Casimir bounds for Cr₁₆ as a ring of 16 with second-neighbour bonds

All 16 sites are Cr³⁺ (s = 3/2). H = Σ J Sᵢ·Sⱼ over 32 bonds (model values, cm⁻¹):
J = 12 on 1–3, 1–15, 2–4, 2–16, 3–5, 4–6, 5–7, 6–8, 7–9, 8–10, 9–11, 10–12, 11–13, 12–14, 13–15, 14–16
J = 6 on 1–2, 1–16, 2–3, 3–4, 4–5, 5–6, 6–7, 7–8, 8–9, 9–10, 10–11, 11–12, 12–13, 13–14, 14–15, 15–16
Bound E₀, the lowest of its 4.3×10⁹ energies, by splitting H into solvable pieces.

Bounds are rounded outwards (lower ones down, upper ones up). Gaps, the slack and its shares come from the printed numbers.

If H is a sum of pieces, E₀ is at least the sum of their lowest eigenvalues. S(A) sums the spins on the sites A, so S(A)² = Σ s(s+1) + 2Σ Sᵢ·Sⱼ. Two such spins of sizes a and b, coupled to c (written a ⊗ b → c), have S(A)·S(B) = [c(c+1) − a(a+1) − b(b+1)]/2. Images are under the 32 symmetries generated by (2 16)(3 15)(4 14)(5 13)(6 12)(7 11)(8 10) and (1 2 3 4 5 6 7 8 9 10 11 12 13 14 15 16).

Minimizing each bond, E₀ ≥ −16×6×(3/2)×(3/2 + 1) − 16×12×(3/2)×(3/2 + 1) = −1080. That would need S₁·S(2,3,15,16) = −4×3.75 = −15, below its minimum −10.5.

A star is a site with some of its neighbours. A linear program shares the couplings among stars:
  3 S₁·S(2,3,15) ≥ −3×(3/2)×(9/2 + 1) = −24.75 [32 images]
Pairs in several pieces get their full J: 2×3 = 6 on 1–2; 4×3 = 12 on 1–3 (and pairs equivalent by symmetry). So E₀ ≥ −32×24.75 = −792. No weights do better: ⟨Sᵢ·Sⱼ⟩ = −2.25 on 1–2; −3 on 1–3 (and images) obeys all such inequalities at this energy. But it makes S(1,2,3)² = 11.25 + 2×(−2×2.25 − 3) = −3.75, below its minimum 0.75.

Adding triangles:
  4.5 S₁·S(3,15) ≥ −4.5×(3/2)×(3 + 1) = −27 [16 images]
  1.5 S(1,2,3)² ≥ 1.5×(1/2)×(3/2) = 1.125 [16 images]
Pairs in several pieces get their full J: 2×3 = 6 on 1–2; 2×4.5 + 3 = 12 on 1–3 (and pairs equivalent by symmetry). Subtract the squares' s(s+1) terms, 72×3.75 = 270. So E₀ ≥ −16×27 + 16×1.125 − 270 = −684. Bicliques such as S(1,2)·S(3,16) gain nothing.

S(A)², S(B)² and S(A)·S(B) commute, so mixed pieces are solvable too, bonded or not:
  −(45/158) S₁·S(2,4,5,14,16) + (27/316) S(2,4,5,14,16)² is least at 3/2 ⊗ 5/2 → 4: −(45/158)×(15/4) + (27/316)×(35/4) = −405/1264 [32 images]
  −(9/79) S(1,2,3)·S(5,6,7) + (15/316) S(1,2,3)² + (15/316) S(5,6,7)² is least at 9/2 ⊗ 9/2 → 9: −(9/79)×(81/4) + (15/316)×(99/4) + (15/316)×(99/4) = 27/632 [16 images]
  −(27/158) S(1,2,4)·S(5,14,16) + (9/158) S(1,2,4)² + (27/316) S(5,14,16)² is least at 9/2 ⊗ 9/2 → 9: −(27/158)×(81/4) + (9/158)×(99/4) + (27/316)×(99/4) = 81/1264 [32 images]
  −(9/79) S(1,3)·S(4,6,8,10) + (45/632) S(1,3)² + (9/316) S(4,6,8,10)² is least at 3 ⊗ 6 → 9: −(9/79)×18 + (45/632)×12 + (9/316)×42 = 0 [32 images]
  (204/79) S₁·S(2,3,15,16) + (153/316) S(2,3,15,16)² is least at 3/2 ⊗ 4 → 5/2: (204/79)×(−15/2) + (153/316)×20 = −765/79 [16 images]
  (309/158) S₁·S(3,15) + (9/316) S(3,15)² is least at 3/2 ⊗ 3 → 3/2: (309/158)×(−6) + (9/316)×12 = −900/79 [16 images]
Pairs in several pieces get their full J: 2×204/79 + 2×153/158 + 2×27/158 + 2×9/79 + 4×15/158 − 2×9/79 − 4×27/158 − 4×45/158 = 6 on 1–2; 2×204/79 + 2×309/158 + 153/158 + 8×27/158 + 2×45/316 + 2×9/79 + 2×15/158 + 6×9/158 − 9/79 − 2×27/158 = 12 on 1–3; 2×153/158 + 2×27/158 + 2×9/79 − 6×9/79 − 4×27/158 − 4×45/158 = 0 on 1–4; 153/158 + 4×27/158 + 5×9/158 − 3×9/79 − 6×27/158 − 2×45/158 = 0 on 1–5; 4×27/158 − 6×9/79 = 0 on 1–6, 1–8; 2×27/158 + 2×9/158 − 9/79 − 2×27/158 = 0 on 1–7 (and pairs equivalent by symmetry). Subtract the squares' s(s+1) terms, 72×(15/4) = 270. So E₀ ≥ −32×405/1264 + 16×27/632 + 32×81/1264 − 16×765/79 − 16×900/79 − 270 = −48564/79.

Any state's mean energy bounds E₀ from above. A collinear state with 2, 3, 6, 7, 10, 11, 14, 15 down frustrates 1–16, 2–3, 4–5, 6–7, 8–9, 10–11, 12–13, 14–15 and gives −16×27 − 8×13.5 + 8×13.5 = −432. In a coupled state Sᵢ acts as gᵢS(A) (projection theorem), with g = 1 at first. Joining A to B adds the energy K times the product S(A)·S(B), where K = Σ J gᵢgⱼ over the bonds between them:
  Align S(2,6) to 3: g = 1/2.
  Align S(3,15) to 3: g = 1/2.
  Align S(9,13) to 3: g = 1/2.
  Align S(12,16) to 3: g = 1/2.
  S(2,6) with S₄, 3 ⊗ 3/2 → 3/2: product (3.75 − 12 − 3.75)/2 = −6, K = 2×12×(1/2) = 12, energy −72; g scales by (12 − 6)/3.75 = 8/5 and −3/5.
  S(2,4,6) with S₁₀, 3/2 ⊗ 3/2 → 3: product (12 − 3.75 − 3.75)/2 = 2.25, K = 0, energy 0; g scales by 1/2 and 1/2.
  S(2,4,6,10) with S₈, 3 ⊗ 3/2 → 3/2: product (3.75 − 12 − 3.75)/2 = −6, K = 12×(2/5) + 12×(1/2) = 10.8, energy −64.8; g scales by (12 − 6)/3.75 = 8/5 and −3/5.
  S₁ with S(3,15), 3/2 ⊗ 3 → 3/2: product (3.75 − 3.75 − 12)/2 = −6, K = 2×12×(1/2) = 12, energy −72; g scales by (3.75 − 6)/3.75 = −3/5 and 8/5.
  S(2,4,6,8,10) with S(12,16), 3/2 ⊗ 3 → 3/2: product (3.75 − 3.75 − 12)/2 = −6, K = 12×(1/2)×(16/25) + 12×(1/2)×(4/5) = 8.64, energy −51.84; g scales by (3.75 − 6)/3.75 = −3/5 and 8/5.
  S(1,3,15) with S₇, 3/2 ⊗ 3/2 → 3: product (12 − 3.75 − 3.75)/2 = 2.25, K = 0, energy 0; g scales by 1/2 and 1/2.
  S(1,3,7,15) with S₅, 3 ⊗ 3/2 → 3/2: product (3.75 − 12 − 3.75)/2 = −6, K = 12×(2/5) + 12×(1/2) = 10.8, energy −64.8; g scales by (12 − 6)/3.75 = 8/5 and −3/5.
  S(1,3,5,7,15) with S(9,13), 3/2 ⊗ 3 → 3/2: product (3.75 − 3.75 − 12)/2 = −6, K = 12×(1/2)×(4/5) + 12×(1/2)×(16/25) = 8.64, energy −51.84; g scales by (3.75 − 6)/3.75 = −3/5 and 8/5.
  S(1,3,5,7,9,13,15) with S₁₁, 3/2 ⊗ 3/2 → 0: product (0 − 3.75 − 3.75)/2 = −3.75, K = 2×12×(4/5) = 19.2, energy −72.
  S(2,4,6,8,10,12,16) with S₁₄, 3/2 ⊗ 3/2 → 0: product (0 − 3.75 − 3.75)/2 = −3.75, K = 2×12×(4/5) = 19.2, energy −72.
So E₀ ≤ −4×72 − 2×64.8 − 2×51.84 = −521.28, with S = 0.

method | certified E₀ | relative gap to −554.45
32 bonds | ≥ −1080.00 | 95%
+ 176 stars | ≥ −792.00 | 43%
+ 16 triangles | ≥ −684.00 | 23%
+ 16 bicliques | ≥ −684.00 | 23%
144 pieces as above | ≥ −614.74 | 11%
SDP, ⟨O†O⟩ ≥ 0 for O linear in the spins (8 moments, <0.1 s) | ≥ −720.01 | 30%
SDP, O quadratic (284 moments, 0.6 s) | ≥ −562.39 | 1.4%
collinear | ≤ −432.00 | 22%
coupled | ≤ −521.28 | 6.0%
matrix-product state (80 multiplets kept, S = 0, 4 s) | ≤ −554.45 | 0

Uncertified ⟨Sᵢ·Sⱼ⟩, averaged over images, in the matrix-product state (coupled state in brackets): −0.11 (0.00) on 1–2, −2.83 (−2.72) on 1–3. The last split's slack, −554.45 + 614.74 = 60.29, divides among its pieces by how far their means in that state (from unrounded correlations) exceed their minima:
piece | mean | minimum | share with images
−(27/158) S(1,2,4)·S(5,14,16) + (9/158) S(1,2,4)² + (27/316) S(5,14,16)² | 0.57 | 81/1264 | 27%
(204/79) S₁·S(2,3,15,16) + (153/316) S(2,3,15,16)² | −8.72 | −765/79 | 26%
(309/158) S₁·S(3,15) + (9/316) S(3,15)² | −10.76 | −900/79 | 17%
−(45/158) S₁·S(2,4,5,14,16) + (27/316) S(2,4,5,14,16)² | −0.08 | −405/1264 | 13%
−(9/79) S(1,3)·S(4,6,8,10) + (45/632) S(1,3)² + (9/316) S(4,6,8,10)² | 0.18 | 0 | 10%
−(9/79) S(1,2,3)·S(5,6,7) + (15/316) S(1,2,3)² + (15/316) S(5,6,7)² | 0.35 | 27/632 | 8%
Rounding makes the shares total 101%.